Frustrating spins 7/2 on an edge-capped square

All 5 sites have spin s = 7/2. H = Σ J Sᵢ·Sⱼ over 6 bonds:
J = 4 on 1–5, 2–5
J = 1 on 1–4, 2–3
J = x on 1–2, 3–4
As x rises from 0, bound the first point x* at which the ground state's total spin changes.

Bounds are rounded outwards (lower ones down, upper ones up), and the intercepts and slopes of the states' lines are rounded up. Percentages come from the printed bounds.

Write H = A + xB. For x ≤ 0, Lieb–Mattis applies to the sublattices {1,2} and {3,4,5}, of spins 2×7/2 = 7 and 3×7/2 = 21/2, so S = 7/2. Let E be the lowest energy with S = 7/2, and F that of the other 17 sectors. Certified diagonalization (0.1 s) gives, at x = 0:
S | multiplets | energy ≥ | slope ⟨B⟩ ≤
1/2 | 80 | −129.754 | 5.283
3/2 | 154 | −132.482 | 10.477
5/2 | 216 | −135.188 | 16.740
7/2 | 260 | −137.862 | 24.079
9/2 | 280 | −134.205 | 24.149
11/2 | 280 | −129.703 | 24.223
13/2 | 264 | −124.324 | 24.295
The 11 sectors left out have energy ≥ −118.024.

Split B into solvable pieces:
  S₁·S₂ ≥ −(7/2)×(7/2 + 1) = −15.75
  S₃·S₄ ≥ −(7/2)×(7/2 + 1) = −15.75
So B ≥ −15.75 − 15.75 = −31.5. By Weyl, F ≥ −135.188 − 31.5x while E's state at x = 0 gives E ≤ −137.861 + 24.079x, so x* ≥ 2.673/55.579 ≥ 0.0480.

E and F are concave, so they lie above their chords and below their states' lines ⟨A⟩ + x⟨B⟩. The spin holds while one of E's lines is under F's chords, and has changed once one of F's lines is under E's chords. A coarse scan first finds the spin changed at x = 0.5, so start there.
x = 0.5: E ≥ −125.938 with line −137.68 + 23.487x, and F ≥ −127.466 (S = 3/2) with line −132.161 + 9.394x.
  −137.68 + 23.487x minus F's chord is −2.492 at 0 and 1.5295 at 0.5, so x* ≥ 0.5×2.492/4.0215 ≥ 0.309.
  S = 5/2's line from x = 0, −135.187 + 16.74x, minus E's chord is 2.675 at 0 and −0.879 at 0.5, so x* ≤ 0.5×2.675/3.554 ≤ 0.377.
x = 0.35: E ≥ −129.483 with line −137.797 + 23.758x, and F ≥ −129.408 (S = 5/2) with line −135.084 + 16.219x.
  [0, 0.35] is safe: at worst, at 0.35, −129.481 < −129.408.
  −137.797 + 23.758x minus F's chord is −0.0737 at 0.35 and 1.548 at 0.5, so x* ≥ 0.35 + 0.15×0.0737/1.6217 ≥ 0.3568.
  −135.084 + 16.219x minus E's chord is 0.07565 at 0.35 and −1.0365 at 0.5, so x* ≤ 0.35 + 0.15×0.07565/1.11215 ≤ 0.3603.
x = 0.362: E ≥ −129.1971 with line −137.791 + 23.7403x, and F ≥ −129.2135 (S = 5/2) with line −135.0747 + 16.1915x.
  −137.791 + 23.7403x minus F's chord is −0.073895 at 0.35 and 0.0164886 at 0.362, so x* ≥ 0.35 + 0.012×0.073895/0.0903836 ≥ 0.3598.
  −135.0747 + 16.1915x minus E's chord is 0.075325 at 0.35 and −0.016277 at 0.362, so x* ≤ 0.35 + 0.012×0.075325/0.091602 ≤ 0.3599.

So 0.3598 ≤ x* ≤ 0.3599. The width is 0.028% of the lower end, and Weyl's bound reached 13% of that end. To first order in x, S = 5/2 would cross at (−135.188 + 137.862)/(24.079 − 16.74) ≈ 0.364. Classical spins start to cant near 0.382. Further diagonalization finds a ground state with S = 5/2 at x = 0.361; S = 3/2 at x = 0.5; S = 1/2 at x = 1, 1.5, 2, 3 and 5; S = 5/2 at x = 10.